An acceptor in a cubic valence band under uniaxial strain

The Luttinger parameters are γ₁ = 1, γ₂ = 0.2 and γ₃ = 0.3. With spin-3/2 matrices J, in effective atomic units, H = 0.75p² − 0.2Σ_a p_a²J_a² − 0.3Σ_(a<b) p_ap_b(J_aJ_b + J_bJ_a) + 0.25J_z² − 1/r. Enclose E, the lowest level with F_z = L_z + J_z ≡ 3/2 mod 4 and even parity, in the 3D continuum.

Bounds, including intermediate ones, are rounded outwards (lower ones down, upper ones up). Gaps and percentages come from the printed numbers.

The bands' inverse masses are 0.6 and 1.4 along [001], and 0.4 and 1.6 along [111]. At p = 0 the states J_z = 3/2, 1/2, −1/2, −3/2 have energies 0.5625, 0.0625, 0.0625 and 0.5625, so the lowest edge is E₀ = 0.0625. The kinetic energy is ½p·Gp for a 12×12 matrix G, whose symmetric choice has eigenvalues −0.05208 (×4), 1.152 (×4), 1.5 (×2) and 2.3 (×2). The momenta commute, so 0.17iε_abc J_c + 0.13iε_abc J_c³ can be added to G_ab for free, which makes them 0.3957 (×4), 0.4080 (×4), 1.00125 (×2) and 3.39125 (×2).

The kinetic energy is at least 0.1975p², and the sector's lowest Coulomb level has n = 1, so E ≥ −1/(2·0.395·1²) + 0.0625 ≥ −1.2034. From above, the trial function e^(−λr) with nℓ, m, spin = 1s, 0, 3/2 has ⟨H⟩ = 0.5λ² − λ + 0.5625, and λ = 1 gives E ≤ 0.0625.

To prove E ≥ ε, show that H − ε has no negative eigenvalue. For a share t of the kinetic energy, write H − ε = [t(p² + λ²)/2 − 1/r] + W. The bracket is diagonal in the Sturmians, which are Coulomb functions with the common exponent λ and ⟨1/r⟩ = 1. Its entries are tλn − 1, with n = radial nodes + ℓ + 1, so only the first few are negative. W is a sum of squares ‖Xψ‖². Projecting each Xψ on a few Sturmians can only lower it, and leaves a finite matrix (Bazley–Fox).

Take t = 0.39, λ = 2 and ε = −0.7176, so that W = ½p·(G − 0.39)p + diag(0.5001, 0.0001, 0.0001, 0.5001). Drop the last term, which is positive. Let c₁ to c₈ be ψ's coefficients on (nℓ, m, spin) = (1s, 0, 3/2), (2s, 0, 3/2), (3s, 0, 3/2), (3d, 2, −1/2), (3d, 1, 1/2), (3d, 0, 3/2), (3d, −1, −3/2), (3d, −2, −1/2). The bracket is nonnegative on all others, and on these it gives
  −0.22c₁² + 0.56c₂² + 1.34c₃² + 1.34c₄² + 1.34c₅² + 1.34c₆² + 1.34c₇² + 1.34c₈².
Projected on n ≤ 2, the term in p·(G − t)p adds
  0.4575(c₁ − (√3/3)c₃ + 0.9465c₄ − (40√3/61)c₅ + (40√6/183)c₆ − (20√3/183)c₈)²
  + 0.1014(c₄ − 0.03152c₅ + 1.200c₆ + 0.8082c₈)²
  + 0.06911(c₅ + 1.050c₆ − 1.253c₇ − 1.386c₈)²
  + 0.05659(c₆ − 0.5034c₇ − 0.3916c₈)²
  + 0.04026(c₇ + 1.098c₈)²
  + 0.03618(c₈)².
The sum has the diagonal 0.238, 0.560, 1.49, 1.85, 2.00, 1.75, 1.50, 1.65. Eliminating c₈ down to c₁ gives the pivots 1.65, 1.48, 1.74, 1.97, 1.68, 1.42, 0.560, 0.019. With no negative pivots, E ≥ −0.7176.

Now every square is projected on n ≤ N + 1 and ℓ ≤ max ℓ + 1. The upper bound is Rayleigh–Ritz's on n ≤ N, with its own λ, and both are checked in interval arithmetic.
N | max ℓ | functions | λ | t | lower | upper | gap/binding | seconds, given λ
1 | 0 | 1 | 1.6 | 0.38 | −0.43 | 0.07 | 1.9 | 0.1
2 | 1 | 2 | 1.4 | 0.39 | −0.34 | 0.07 | 1.6 | 0.1
3 | 2 | 8 | 1.4 | 0.35 | −0.284 | −0.175 | 0.41 | 0.1
5 | 4 | 29 | 1.2 | 0.39 | −0.231 | −0.1982 | 0.12 | 0.2
7 | 5 | 59 | 1.2 | 0.38 | −0.216 | −0.2005 | 0.059 | 0.2
10 | 6 | 156 | 1.2 | 0.37 | −0.2074 | −0.2016 | 0.022 | 0.3
14 | 7 | 268 | 1.2 | 0.37 | −0.2041 | −0.20184 | 0.0085 | 0.6
20 | 8 | 640 | 1.2 | 0.36 | −0.20277 | −0.20190 | 0.0033 | 3
The binding energy obeys 0.26440 ≤ E₀ − E ≤ 0.26527, and relative gaps use its lower end. The earlier lower bounds fall short of the best upper one by 379% (G's least eigenvalue) and 195% (the worked projection).

Keeping only the lowest angular momenta, at N = 14 and the same λ, with t searched afresh:
max ℓ | its weight in ψ at N = 20 (uncertified) | lower | upper
0 | 0.7173 | −0.280 | 0.07
2 | 0.2793 | −0.2087 | −0.1965
4 | 0.0032 | −0.2042 | −0.2014

The best Ritz function's moments (uncertified), with the first trial's in brackets, are ⟨1/r⟩ ≈ 1.26 (1.00), ⟨r⟩ ≈ 1.36 (1.50), ⟨p²⟩ ≈ 2.46 (1.00), ⟨J_z⟩ ≈ 1.10 (1.50) and ⟨J_z²⟩ ≈ 1.70 (2.25).

Other levels, bounded the same way:
sector | level | lower | upper | level − E ≥ | ≤
F_z ≡ 1/2 mod 4, even | 1 | −0.57315 | −0.57267 | −0.37125 | −0.36990
F_z ≡ 3/2 mod 4, odd | 1 | −0.09938 | −0.09937 | 0.10252 | 0.10340
F_z ≡ 1/2 mod 4, odd | 1 | −0.10166 | −0.10165 | 0.10024 | 0.10112

Varying the coefficient of J_z²:
coefficient of J_z² | E₀ | binding at least | at most
0 | 0 | 0.67675 | 0.67721
0.125 | 0.03125 | 0.46101 | 0.46176
0.25 | 0.0625 | 0.26440 | 0.26527
0.5 | 0.125 | 0.06943 | 0.06984
1 | 0.25 | 0.06513 | 0.06515